Temple and Schur bounds for Fe₃Mn as a three-armed star

Site 1 is Mn³⁺ (s = 2); sites 2, 3, 4 are Fe³⁺ (s = 5/2). H = Σ J Sᵢ·Sⱼ over 3 bonds (model values, cm⁻¹):
J = 40 on 1–4
J = 30 on 1–2, 1–3
Bound E(S), the lowest energy of total spin S, and find the ground state's spin.

Bounds are rounded outwards (lower ones down, upper ones up), and the squared elements w and the terms of Schur's sum are rounded up. Errors and differences come from the printed numbers.

With S(…) summing spins, H is H₀ = 30 S₁·S(2,3,4) plus V = 10 S₁·S₄. If S(2,4) and S(2,3,4) have spins a and b, H₀ has Kambe's levels ε = −15 b(b+1) + 15 S(S+1) − 90. Also 10 S₁·S₄ ≥ −10×2×(5/2 + 1) = −70.

By Weyl, a sector's nth level is at least its nth ε − 70; ρ is this bound for n = 2. Its first Kambe state has ⟨H⟩ = η ≥ E, where each bond of V adds J × projection factors × the dot product of the groups it joins. V's squared elements w to other states follow from 6j symbols, and only nonzero ones are listed. Temple gives E ≥ η − Σw/(ρ − η) if η < ρ. The Schur complement gives E ≥ L if L < ρ and Σ w/(ε − 70 − L) ≤ η − L.

S = 11/2, 15 multiplets: (a, b) = (5, 15/2) at ε = −510, (4, 13/2) at −285, (5, 13/2) at −285, (3, 11/2) at −90, …
  η = −510 + 10×(1/3)×(−17) = −1700/3, between −566.667 and −566.666, and ρ = −355.
  To (4, 13/2) at −285: w = 10²×44/21 < 209.6
  To (5, 13/2) at −285: w = 10²×44/63 < 69.85
  Temple: E ≥ −566.667 − 279.45/211.666 ≥ −567.99.
  Schur: L = −567.98 works, as 209.6/212.98 + 69.85/212.98 ≤ 0.985 + 0.328 = 1.313 ≤ 1.313.

S = 9/2, 20 multiplets: (a, b) = (4, 13/2) at ε = −450, (5, 13/2) at −450, (3, 11/2) at −255, (4, 11/2) at −255, …
  η = −450 + 10×(4/13)×(−15) = −6450/13, between −496.154 and −496.153. The lowest ε is degenerate, so Weyl's E ≥ −520 stands.

Diagonalization certifies −567.76589 ≤ E(11/2) ≤ −567.76588. Errors from that upper end, relative to η − E ≈ −566.666 + 567.76588 = 1.09988, with Schur and Ritz keeping the lowest Kambe states exactly:
  Weyl: ≥ −580 (1112%)
  Temple: ≥ −567.99 (20%)
  1 state: ≥ −567.98 (19%), ≤ −566.666 (100%)
  3 states: ≥ −567.7671 (0.11%), ≤ −567.7580 (0.72%)
  6 states: ≥ −567.76590 (<0.01%), ≤ −567.76585 (<0.01%)
Second-order perturbation theory, −566.666 − 209.6/225 − 69.85/225 ≈ −567.91, is too low by 13% of η − E.

For other spins Weyl gives E(7/2) ≥ −460 from (3, 11/2), E(5/2) ≥ −400 from (2, 9/2), E(13/2) ≥ −385 from (5, 15/2), and no less for the rest. So S = 11/2 is lowest, by between −520 + 567.76588 = 47.76588 and −496.153 + 567.76589 = 71.61289 cm⁻¹.